The saturation field of the Hubbard model with exchange on a two-dimensional net with pentagons and three sites per cell

Spin-½ electrons move on an infinite two-dimensional lattice with sites A, B and C in each cell. Each cell's bonds, with the far end's cell offset in brackets, are of three types:
  α: A–B, A–B(1,1)
  β: B–C, A–C(1,0)
  γ: C–C(1,1)
Coordination numbers are 3 for A and B, and 4 for C.

  H = Σ_bonds [−t T_ij + J S_i·S_j] + Σ_sites U d_i,

with T_ij = Σ_σ (c†_iσ c_jσ + h.c.), n_i = n_i↑ + n_i↓, d_i = n_i↑ n_i↓ and S_i the spin at i. Here t = 1, J = −0.4 and U = 2. There is n = 1 electron per site. A field adds −ω times the total Sᶻ. What is the least ω = ω_c at which the state with all spins up is a ground state?

Bounds are rounded outwards (lower ones down, upper ones up), and Lanczos's values of Δ up. Percentages come from the printed bounds.

A lower bound on ω_c. The polarized state cannot hop, and is an eigenstate of H with energy −1/6 per site. If one flipped spin changes H by Δ, a dilute gas of them wins for ω < −Δ. Apply −S⁻_A − S⁻_B + 3 S⁻_C, summed over the cells R with phase exp(ik·R) at k = (0, π). Lanczos's recursion from this state has the diagonal elements 72/55, ≈2.6480, ≈2.7215, ≈2.6885, ≈2.7073 and squared couplings 39608/3025, ≈10.018, ≈9.6678, ≈9.5596. Numbers marked ≈ are rounded from exact fractions, which the later steps use. Two vectors give Δ ≤ −1.7013, and further ones −2.5928, −2.9531 and −3.1307.
A larger basis has every configuration, up to translation, that H reaches in a few steps from a flip within one site. With 127 of them, the lowest Δ is about −2.679 at k = (0, 0), −2.660 at (0, π/2), −3.195 at (0, π), −3.197 at (π/2, π/2), −2.898 at (2π/3, −2π/3), −3.028 at (2π/3, 2π/3), −2.867 at (π, π/2) and −2.944 at (π, π). At k = (π/2, π/2), the best of 144 values scanned, the proved bounds are:
steps | configurations | ω_c is at least
1 | 13 | 1.7038
2 | 37 | 2.7039
3 | 75 | 3.0467
4 | 127 | 3.1969
6 | 281 | 3.3306
9 | 617 | 3.3931
10 | 757 | 3.4025
The flip can also fall apart. A hole at k = (0, π) changes H by at most −2.3536, and a distant down electron at k = (0, 0) by at most −1.0650, so ω_c ≥ 3.4186, which is better.

An upper bound. Spread the terms of one cell of H − ωSᶻ − μ Σ n_i over equivalent places in a cluster operator h, or in several (I, II, …). The whole is then a positive sum of symmetric copies of these, so if all spins up is lowest in each, it is an exact ground state. The table has the least ω for which this was proved, with each type of term's total shared equally and with the shares optimized. In equal sharing, each of several clusters counts once for every symmetric copy that it has per cell. The equivalent sites are A ~ B. Sites are named by position, so B10 is site B of cell (1,0).
row | sites | bonds | equal weights | optimized | excess over 3.4186 | seconds
(a) | A00 B00; A00 C10; C00 C11 | 1α; 1β; 1γ | 6.010 | 4.897 | 43% | 0.1
(b) | A00 B00 C00; A00 C10 C21 | 1α 1β; 1β 1γ | 5.216 | 4.672 | 37% | 0.2
(c) | A00 B00 C00 C11 | 1α 1β 1γ | 5.425 | 4.583 | 34% | 0.1
(d) | A00 B00 C00 B11 C11 | 2α 2β 1γ | 4.175 | 4.032 | 18% | 0.2
(e) | A00 B00 C10 B11 C21 | 2α 1β 1γ | 6.372 | 4.524 | 32% | 0.2
(f) | A00 B00 C00 A11 B11 C11 | 3α 2β 1γ | 4.645 | 4.016 | 17% | 0.5
(g) | A00 C00 A01 B11 C11 C22 | 1α 2β 2γ | 5.898 | 4.446 | 30% | 0.7
(h) | A00 B00 C10 A11 B11 C21 B22 | 4α 2β 1γ | 5.033 | 4.004 | 17% | 2
(i) | A00 C00 A01 A11 B11 C11 C22 | 2α 2β 2γ | 6.317 | 4.412 | 29% | 3

Row (a), with sites numbered from 1 as listed, has bonds α 12 in I, β 12 in II and γ 12 in III. At ω = 4.9 and μ = 0.953, take
  h on I = −2 T_12 − 0.8 S_1·S_2 + 0.799(d_1 + d_2)/2 − 0.342(n_1 + n_2)/2 − 6.608(Sᶻ_1 + Sᶻ_2)/2.
  h on II = −2 T_12 − 0.8 S_1·S_2 + 3.201 d_1 − 0.389 d_2 − 1.564 n_1 + 0.231 n_2 − 3.192 Sᶻ_1 − 2.494 Sᶻ_2.
  h on III = −T_12 − 0.4 S_1·S_2 + 2.389(d_1 + d_2)/2 − 1.184(n_1 + n_2)/2 − 2.406(Sᶻ_1 + Sᶻ_2)/2.
All spins up has −3.846, −4.376 and −2.487. With Sᶻ lower by ½, 1, 3/2, … the lowest levels exceed that by about 0.02, 0.002, 3.33, 6.61 on I; 0.02, 0.002, 3.00, 5.69 on II; 0.29, 0.0009, 1.50, 2.41 on III. So ω_c ≤ 4.9. The table's 4.897 has a separate certificate, not shown, with less rounded coefficients.

Row (b) has bonds α 12, β 23 in I and β 12, γ 23 in II. At ω = 4.68 and μ = 1, take
  h on I = −2 T_12 − 0.899 T_23 − 0.8 S_1·S_2 + 1.152 S_2·S_3 + 0.977 d_1 + 0.353 d_2 − 0.468 d_3 − 0.489 n_1 − 0.176 n_2 + 0.234 n_3 − 2.973 Sᶻ_1 − 6.58 Sᶻ_2 − 2.1 Sᶻ_3.
  h on II = −1.101 T_12 − T_23 − 1.952 S_1·S_2 − 0.4 S_2·S_3 + 2.67 d_1 + 2.49 d_2 − 0.022 d_3 − 1.335 n_1 − 1.245 n_2 + 0.011 n_3 + 0.193 Sᶻ_1 − 1.233 Sᶻ_2 − 1.347 Sᶻ_3.
All spins up has −6.1695 and −4.3505. The levels exceed that by about 0.002, 0.004, 1.19, 2.35, 7.11, 11.65 on I; 0.12, 0.003, 0.12, 0.008, 1.28, 2.39 on II. So ω_c ≤ 4.68. The table's 4.672 has a separate certificate.

Row (c) has bonds α 12, β 23, γ 34. At ω = 4.59 and μ = 1, take
  h = −2 T_12 − 2 T_23 − T_34 − 0.8 S_1·S_2 − 0.8 S_2·S_3 − 0.4 S_3·S_4 + 0.704 d_1 + 3.296 d_2 + 1.731 d_3 + 0.269 d_4 − 0.352 n_1 − 1.648 n_2 − 0.865 n_3 − 0.135 n_4 − 2.8 Sᶻ_1 − 6.38 Sᶻ_2 − 3.219 Sᶻ_3 − 1.371 Sᶻ_4.
All spins up has −10.385. The levels exceed that by about 0.13, 0.005, 0.78, 1.35, 3.33, 4.92, 9.97, 13.77. So ω_c ≤ 4.59. The table's 4.583 has a separate certificate.

Row (d) has bonds α 12 14, β 23 45, γ 35. At ω = 4.04 and μ = 0.918, take
  h = −2(T_12 + T_14)/2 − 2(T_23 + T_45)/2 − T_35 − 0.8(S_1·S_2 + S_1·S_4)/2 − 0.8(S_2·S_3 + S_4·S_5)/2 − 0.4 S_3·S_5 + 0.526 d_1 + 3.474(d_2 + d_4)/2 + 2(d_3 + d_5)/2 + 0.101 n_1 − 1.937(n_2 + n_4)/2 − 0.918(n_3 + n_5)/2 − 1.959 Sᶻ_1 − 6.121(Sᶻ_2 + Sᶻ_4)/2 − 4.04(Sᶻ_3 + Sᶻ_5)/2.
All spins up has −9.314. The levels exceed that by about 0.02, 0.004, 0.007, 0.79, 1.79, 3.14, 5.03, 7.24, 9.75, 12.12. So ω_c ≤ 4.04. The table's 4.032 has a separate certificate.

Row (h) is best, and equal weights reach only 4.175. Result: 3.4186 ≤ ω_c ≤ 4.004. So no larger complex can lie more than 0.5854 per flip below the best of the trial states. The upper bound comes from row (h), by a separate certificate that is not shown.